The best shape of cluster for the extended Hubbard model on the rectangular lattice at n = 1

Spin-½ electrons move on an infinite two-dimensional lattice. The bond vectors, in the lattice basis, are of two types:
  α (chains): (1,0), with t = 1, V = −0.5
  β (between chains): (0,1), with t = 0.5, V = −0.25
Each site has four bonds.

  H = Σ_bonds [−t T_ij + V q_i q_j] + Σ_sites (U/2) q_i²,

with T_ij = Σ_σ (c†_iσ c_jσ + h.c.) and q_i = n_i − 1. Here U = 6. There is n = 1 electron per site, and e is the ground-state energy per site.

Which of these clusters of five sites gives the highest lower bound on e? Sites are named by position, so 10 is the site at (1,0).
  (a) 00 01 02 03 10
  (b) 00 01 02 11 21
  (c) 00 01 02 10 12
  (d) 02 10 11 12 21
  (e) 01 10 11 12 21
  (f) 01 10 11 20 30
  (g) 01 10 11 21 31
  (h) 00 01 02 10 11
  (i) 00 01 10 11 20

Bounds are rounded outwards (lower ones down, upper ones up), and a tiny safety margin can shift even round values. Gaps come from the printed numbers.

Averaging a ground state over the lattice's symmetries keeps its energy and gives equivalent terms equal means. So if a cluster operator h has the same total coefficient, for each type of term, as one cell of H, then e = ⟨h⟩, which is at least the lowest level λ of h over all sectors of particle number and Sᶻ. Particle–hole symmetry makes a chemical potential unnecessary. A cluster's means refer to the lowest state of h, or to a mixture if there are several. A cell has one α bond and one β bond, so with the sites numbered as listed, equal weights are:
cluster | bonds | shape | weight of a bond (α, β) | of a site
(a) | α 15, β 12 23 34 | path | 1, 1/3 | 1/5
(b) | α 24 45, β 12 23 | tree | 1/2, 1/2 | 1/5
(c) | α 14 35, β 12 23 | path | 1/2, 1/2 | 1/5
(d) | α 14 35, β 23 34 | tree | 1/2, 1/2 | 1/5
(e) | α 13 35, β 23 34 | star | 1/2, 1/2 | 1/5
(f) | α 13 24 45, β 23 | path | 1/3, 1 | 1/5
(g) | α 13 34 45, β 23 | tree | 1/3, 1 | 1/5
(h) | α 14 25, β 12 23 45 | 4-ring, one dangling site | 1/2, 1/3 | 1/5
(i) | α 13 24 35, β 12 34 | 4-ring, one dangling site | 1/3, 1/2 | 1/5

Upper bounds come from trial states. Uncorrelated sites, filled at random so as to minimize just the on-site terms, have energy 0. A Hartree–Fock state in a doubled cell (local spins up to 0.45, hardly any net spin) gives e ≤ −0.3679. Separate strips holding 5/6 of the bonds, in matrix-product states of bond dimension 120, give e ≤ −0.4202. A gap is the distance from a lower bound to −0.4202, relative to the energy 0.4202 gained over the uncorrelated sites.

N lists the particle numbers in one optimal mixture, with uncertified probabilities.
cluster | equal weights | optimized weights | gap | N | seconds
(a) | −1.4631 | −1.0692 | 154% | 3 (0.016), 4 (0.080), 5 (0.801), 6 (0.080), 7 (0.016), others (0.007) | 0.2
(b) | −0.9783 | −0.7943 | 89% | 5 | 0.1
(c) | −1.1279 | −1.0644 | 153% | 4 (0.02), 5 (0.96), 6 (0.02) | <0.1
(d) | −1.1196 | −0.9863 | 135% | 4 (0.075), 5 (0.851), 6 (0.074) | 0.1
(e) | −0.8790 | −0.6238 | 48% | 4 (0.09), 5 (0.82), 6 (0.09) | <0.1
(f) | −0.9823 | −0.8625 | 105% | 5 | 0.1
(g) | −0.9705 | −0.7205 | 71% | 4 (0.04), 5 (0.92), 6 (0.04) | 0.2
(h) | −1.0531 | −0.9314 | 122% | 4 (0.083), 5 (0.834), 6 (0.083) | 0.2
(i) | −0.7680 | −0.6671 | 59% | 3 (0.006), 5 (0.989), 7 (0.005) | 0.2

Cluster (e) is best after optimization, while with equal weights (i) is best. More bonds do not settle it: (h) has 5, against 4 in (e). Reweighting helps (a) most, by 0.3939.

The weights of (a) round to
  h = −T_15 − 0.5 T_12 + 2.2 q_1² − 0.02 q_2² + 0.82 q_5² − 0.5 q_1 q_5 − 0.25 q_1 q_2.
With 0, 1, 2, … electrons the lowest levels are about 2.25, 0.14, −1.070, −1.070, −1.070, −1.070, −1.070, −1.070, −1.070, 0.14, 2.25. The proved minimum gives e ≥ −1.0705. A separate certificate, not shown, has less rounded coefficients, and its own minimum over all particle numbers gives −1.0692.

The weights of (i) round to
  h = −0.51 T_13 − 0.18 T_24 − 0.31 T_35 − 0.18 T_12 − 0.32 T_34 + 0.41 q_1² + 0.19 q_2² + 2.07 q_3² + 0.18 q_4² + 0.15 q_5² − 0.31 q_1 q_3 − 0.44 q_2 q_4 + 0.25 q_3 q_5 − 0.37 q_1 q_2 + 0.12 q_3 q_4.
The levels are about 2.25, −0.07, −0.58, −0.664, −0.61, −0.667, −0.61, −0.664, −0.58, −0.07, 2.25. The proved minimum gives e ≥ −0.6672. A separate certificate with less rounded coefficients gives −0.6671.

For (e), h is the sum over rows of the coefficient times the average of the operators.
operators | equal share | mean at equal shares (uncertified) | optimized coefficient, rounded
q_i², total 3:
  q_1², q_5² | 2/5 | 0.16 | 0.45
  q_2², q_4² | 2/5 | 0.04 | 0
  q_3² | 1/5 | 0.30 | 2.55
The terms that leave no choice add −(T_13 + T_35)/2 − 0.5(T_23 + T_34)/2 − 0.5(q_1 q_3 + q_3 q_5)/2 − 0.25(q_2 q_3 + q_3 q_4)/2.
The levels are about 2.25, 0.16, −0.46, −0.607, −0.624, −0.624, −0.624, −0.607, −0.46, 0.16, 2.25. The proved minimum gives e ≥ −0.6244. A separate certificate with less rounded coefficients gives −0.6238. Equal weights let ⟨q_3²⟩ exceed ⟨q_2²⟩ by 0.26, and the optimum brings both to about 0.16.

The gap 0.2036 of (e) splits among the terms of H by the difference of their uncertified means:
term | coefficient per site | mean in the bound | in the best trial state | part of the gap
T_ij on α bonds | −1 | 0.88820 | 0.70009 | 0.1881
T_ij on β bonds | −0.5 | 0.50078 | 0.14396 | 0.1784
q_i² | 3 | 0.16003 | 0.10952 | −0.1515
q_i q_j on α bonds | −0.5 | −0.06015 | −0.04452 | −0.0078
q_i q_j on β bonds | −0.25 | −0.01887 | −0.00399 | −0.0037
These approximate parts add up to 0.2035.

Two shapes can share H, each adding its own λ. Pairing (e) with (a), (b), (c), (d), (f), (g), (h) or (i) gains nothing at this precision.

Result: −0.6238 ≤ e ≤ −0.4202, a gap of 48%. The lower bound comes from the separate certificate for cluster (e). The best mean-field energy found, −0.3679, is too high by 0.0523 to 0.2559.

With U and V set to zero, the optimized bounds become (a) −2.2361, (b) −1.9143, (c) −2.2248, (d) −2.1214, (e) −1.5812, (f) −2.0001, (g) −1.7321, (h) −2.0001 and (i) −1.6667, so the lead is unchanged.